Free energy of the Ashkin–Teller model on the square lattice

The infinite square lattice has a site at each integer (x,y). Bonds join sites that differ by (1,0) or (0,1). Each site has an arrow at 0, 1, 2 or 3 right angles. δᵢⱼ is 1 for parallel arrows, oᵢⱼ is 1 for opposite ones, and both are otherwise 0. The Boltzmann weight has a factor (3/2)^δᵢⱼ · (1/3)^oᵢⱼ for each bond. Bound κ = lim Z^(1/N), where Z sums these weights on a rectangle of N sites with free boundaries. The free energy per site is −kT ln κ.

Bounds are rounded outwards (lower ones down, upper ones up), and the gaps between them come from the printed numbers.

Let λₙ and μₙ be the growth factors of Z per row on an open strip and on a cylinder, with rows of n sites. Building Z column by column instead uses a matrix S that is symmetric, because the weights are mirror symmetric. Rayleigh's principle for S, with half of a strip as trial vector, gives κ^(n−m) ≥ λₙ/λₘ for odd m < n, and tr Sⁿ gives κⁿ ≤ μₙ for even n (Calkin–Wilf).

Each growth factor is the top eigenvalue of a transfer matrix T. Rows equivalent under spatial symmetry, exchanging 1 with 3, exchanging 0 with 2 or exchanging 0 with 1 and 2 with 3 form one class. Entry (i, j) sums the weights of all rows of class j that can follow one of class i.

Strip of 1, on 0 alone: λ₁ = 23/6.
Strip of 2, on 00, 01, 02: 216T = [1413 1584 216; 1188 1590 264; 972 1584 314] maps (35, 33, 31) to (108423, 102234, 96026), so 96026/31 ≤ 216λ₂ ≤ 102234/33. Numerically, λ₂ ≈ 14.342.
Cylinder of 2, joined both ways round, on 00, 01, 02: 1296T = [12717 9504 432; 10692 9540 528; 8748 9504 628] maps (23, 21, 19) to (500283, 456288, 412720), so 412720/19 ≤ 1296μ₂ ≤ 500283/23. Numerically, μ₂ ≈ 16.776.
Cylinder of 3, on 000, 001, 002, 012: 5184T = [94689 195696 7560 29376; 73386 174060 8520 34368; 51030 153360 9716 38784; 49572 154656 9696 38680] maps (8, 7, 6, 6) to (2349000, 2062836, 1772760, 1769424), so 2349000/8 ≤ 5184μ₃ ≤ 1772760/6. Numerically, μ₃ ≈ 56.795.

Each eigenvalue lies between a Rayleigh quotient and the largest ratio (Tv)ᵢ/vᵢ of a positive vector (Collatz–Wielandt), and what follows uses those enclosures unrounded, or the exact values. The table takes the best m, and gives the least gap so far in ln κ over the estimated entropy, Δ ≈ 1.1 per site. The time at n = 5 includes finding μ₅.
n | m | κ ≥ | κ ≤ | gap/Δ | time
2 | 1 | 3.7414 | 4.0958 | 8.2% | <0.01 s
3 | 1 | 3.7446 | – | 8.1% | <0.01 s
4 | 3 | 3.7488 | 3.7815 | 0.79% | <0.01 s
5 | 3 | 3.7488 | – | 0.79% | 0.03 s
6 | 5 | 3.7489 | 3.7542 | 0.13% | 0.1 s
7 | 5 | 3.7489 | – | 0.13% | 0.1 s
8 | 7 | 3.74898 | 3.74998 | 0.024% | 2 s
9 | 7 | 3.74898 | – | 0.024% | 2 s

Altogether 3.74898 ≤ κ ≤ 3.74998, so 1.32148 ≤ ln κ ≤ 1.32176. With all weights raised to the powers 1 ∓ 0.05, μ₈ gives κ ≤ 3.71565 and κ ≤ 3.78930. As ln κ is convex in that power, chords to κ ≥ 3.74898 bound its slope, the mean log weight per site: 0.178 ≤ ⟨ln w⟩ ≤ 0.214. So the entropy has 1.107 ≤ ln κ − ⟨ln w⟩ ≤ 1.144.